Weighted clusters for the spin-1/2 Heisenberg model on a modulated ruby lattice, J = (1, −0.3, 0.3)

Spins 1/2 sit on an infinite ruby lattice with a periodic pattern of couplings. Its 2D cell has six sites (A1 to A6), and A5(0,1) is A5 shifted by (0,1) cells. Each cell's twelve bonds form three symmetry classes:
class 1, J₁ = 1: A1–A5(0,1), A2–A3(−1,0), A4–A6 (making dimers)
class 2, J₂ = −0.3: A1–A3, A1–A6, A2–A4, A2–A5, A3–A6, A4–A5 (making triangles)
class 3, J₃ = 0.3: A1–A2, A3–A4(0,1), A5–A6(−1,0) (making dimers)
H = Σ J Sᵢ·Sⱼ counts each bond once, with ħ = 1. Bound the ground-state energy per site, e.

Bounds are rounded outwards (lower ones down, upper ones up). Gaps and percentages come from the printed numbers.

Let c₁, c₂, c₃ be the means of ⟨S·S⟩ over each class. Then e = 0.5 c₁ − 0.3 c₂ + 0.15 c₃. Adding angular momenta shows c₁ ≥ −3/4 on a bond, −c₂ ≥ −1/4 on a bond and c₁ + c₃ ≥ −1 on a two-arm star (A1, A2, A5(0,1)). Multiplying by 0.35, 0.3 and 0.15 and summing gives e ≥ −0.4875.

Any state bounds e from above. These repeat a unit along the given cell vectors, perhaps with commuting or disjoint gates on top, so that interval arithmetic can evaluate them on the infinite lattice.
optimized unit | repeated by | e ≤
six unentangled spins | (1,0) (0,1) | −0.2375 + 10⁻⁶
six spins with 12 commuting gates exp(−iθSᶻSᶻ), one a bond, in local axes | (1,0) (0,1) | −0.375 + 10⁻⁶
one 12-site cluster | (1,0) (1,−2) | −0.3814
one 12-site cluster joined by four 3-site gates | (1,0) (1,−2) | −0.3814

For Anderson's cluster bound, spread one cell's total couplings, 3 for c₁, −1.8 for c₂ and 0.9 for c₃, over the matching terms in a cluster, to make an operator W. Averaged over its symmetry copies, ⟨W⟩ = 6e in the ground state, so e ≥ λ/6 for its lowest eigenvalue λ. The weights can be tuned, and other terms added with weights that cancel over equivalent places, since neither changes that average. These are six of 49 clusters tried with tuned weights, each the best trade-off of bound and simplicity in its size range, except IV, picked as a weaker contrast:
I, a square with two of its six neighbours: A1, A2, A4, A6, A3(−1,0), A5(0,1)
II, a square with two of its six neighbours and two further sites: A1, A2, A4, A6, A3(0,−1), A5(1,0), A1(1,−1), A2(1,−1)
III, a hexagon with four of its twelve neighbours: A1, A2, A3(−1,0), A4(−1,1), A6(−1,1), A5(0,1), A1(−1,1), A3(−1,1), A2(−1,1), A2(0,1)
IV, a class-2 triangle with its six neighbours and three further sites: A1, A3, A6, A2, A4(0,1), A5(1,0), A4, A2(1,0), A5(0,1), A5, A2(0,1), A4(1,0)
V, a hexagon with seven of its twelve neighbours: A1, A2, A3(−1,0), A4(−1,1), A6(−1,1), A5(0,1), A1(−1,1), A3(−1,1), A2(−1,1), A2(0,1), A5(−1,1), A1(−1,0), A6(−1,0)
VI, a square with its six neighbours and four further sites: A1, A2, A4, A6, A3, A5, A3(0,−1), A5(1,0), A3(−1,0), A5(0,1), A1(0,−1), A2(1,0), A1(1,−1), A2(1,−1)

The table has certified lower bounds on e, with the number of free weights in brackets. The gap is from a row's best bound to the best trial state's energy, relative to that energy's magnitude, 0.3814.
cluster | sites | bonds by class | equal weights | tuned weights | added pair terms | added four-site terms | gap | seconds
I | 6 | 3+2+1 | −0.4159 | −0.4150 (1) | none free | none free | 8.8% | <0.1
II | 8 | 3+2+4 | −0.4485 | −0.4011 (3) | −0.4011 (6) | −0.4011 (21) | 5.2% | 0.2
III | 10 | 4+5+4 | −0.4294 | −0.3969 (10) | −0.3967 (30) | not run | 4.0% | 0.2
IV | 12 | 3+12+3 | −0.4169 | −0.4006 (3) | −0.3985 (6) | −0.3984 (24) | 4.5% | 0.7
V | 13 | 5+10+4 | −0.4226 | −0.3943 (16) | −0.3931 (57) | not run | 3.1% | 11
VI | 14 | 7+8+4 | −0.4017 | −0.3940 (8) | −0.3939 (28) | not run | 3.3% | 4
On V, tuned weights close 69% of the gap from −0.4226 and added pair terms 2.9%. The 10 sites of III beat the 12 of IV by 0.0017.

Number the sites of VI from 1 to 14. Each row's terms share its weight evenly.
for | terms | equal weight | mean in a ground state of that W | tuned weight
c₁ | 1–10, 2–9 | 6/7 | −0.702 | 0.2
c₁ | 3–4 | 3/7 | −0.634 | 2.3
c₁ | 5–12, 6–11 | 6/7 | −0.707 | 0.2
c₁ | 7–14, 8–13 | 6/7 | −0.676 | 0.3
c₂ | 1–4, 2–3 | −0.45 | 0.112 | −0.9
c₂ | 1–5, 2–6 | −0.45 | 0.099 | 0
c₂ | 3–6, 4–5 | −0.45 | 0.115 | −0.9
c₂ | 7–11, 8–12 | −0.45 | 0.105 | 0
c₃ | 1–2 | 0.225 | −0.137 | 0
c₃ | 3–7, 4–8 | 0.45 | −0.190 | 0.9
c₃ | 13–14 | 0.225 | −0.182 | 0
Equal weights let c₁ be −0.707 on 5–12 but −0.634 on the equivalent 3–4. Tuning gives these two terms the weights 0.10 and 2.3, and both means become −0.696 in a mixture of the tuned W's lowest states. For total Sᶻ = 0, 1, 2, 3, 4, W's lowest levels are −2.3642, −2.3045, −2.2249, −2.1228, −1.9939, and no other sector goes below the least of them. With these rounded weights, interval Cholesky factorization proves W ≥ −2.3642, so e ≥ −0.3941. The table's −0.3940 comes from a separate certificate, with the weights tuned to seven decimals.

The best lower bound is the table's entry for V with added pair terms, whose certificate isn't printed. So −0.3931 ≤ e ≤ −0.3814, which is 0.1439 to 0.1556 below the unentangled state's −0.2375. Quantum Monte Carlo on 864 sites at temperature 1/40 gives an uncertified −0.3899 ± 0.0001, 27% of the way from the lower bound to the upper.
uncertified mean | optimum of cluster V | best trial state | difference × coefficient in e
c₁ | −0.6995 | −0.7349 | −0.0177
c₂ | 0.0877 | 0.0095 | 0.0235
c₃ | −0.1135 | −0.0749 | 0.0058
The last column adds up to 0.0116, which differs from cluster V's gap of 0.0117 owing to rounding.

Retuning cluster V, without added terms, at other values of J₃ gives these bounds, beside its uncertified means:
J₃ | e ≥ | c₁ | c₂ | c₃
−0.3 | −0.3880 | −0.73 | 0.06 | 0.05
−0.1 | −0.3843 | −0.73 | 0.06 | 0.02
0.1 | −0.3859 | −0.72 | 0.07 | −0.05
0.5 | −0.4109 | −0.64 | 0.13 | −0.21
0.7 | −0.4366 | −0.57 | 0.15 | −0.30
1.1 | −0.5164 | −0.40 | 0.15 | −0.49
Used as a trial state at another J₃, the original ground state has energy e + (0.5 c₃)(J₃ − 0.3), which can't be below that row's bound. Since e ≤ −0.3814, J₃ = 0.7 gives c₃ ≥ (−0.4366 + 0.3814)/0.2 ≥ −0.276 and J₃ = −0.1 gives c₃ ≤ (−0.3843 + 0.3814)/(−0.2) ≤ 0.015.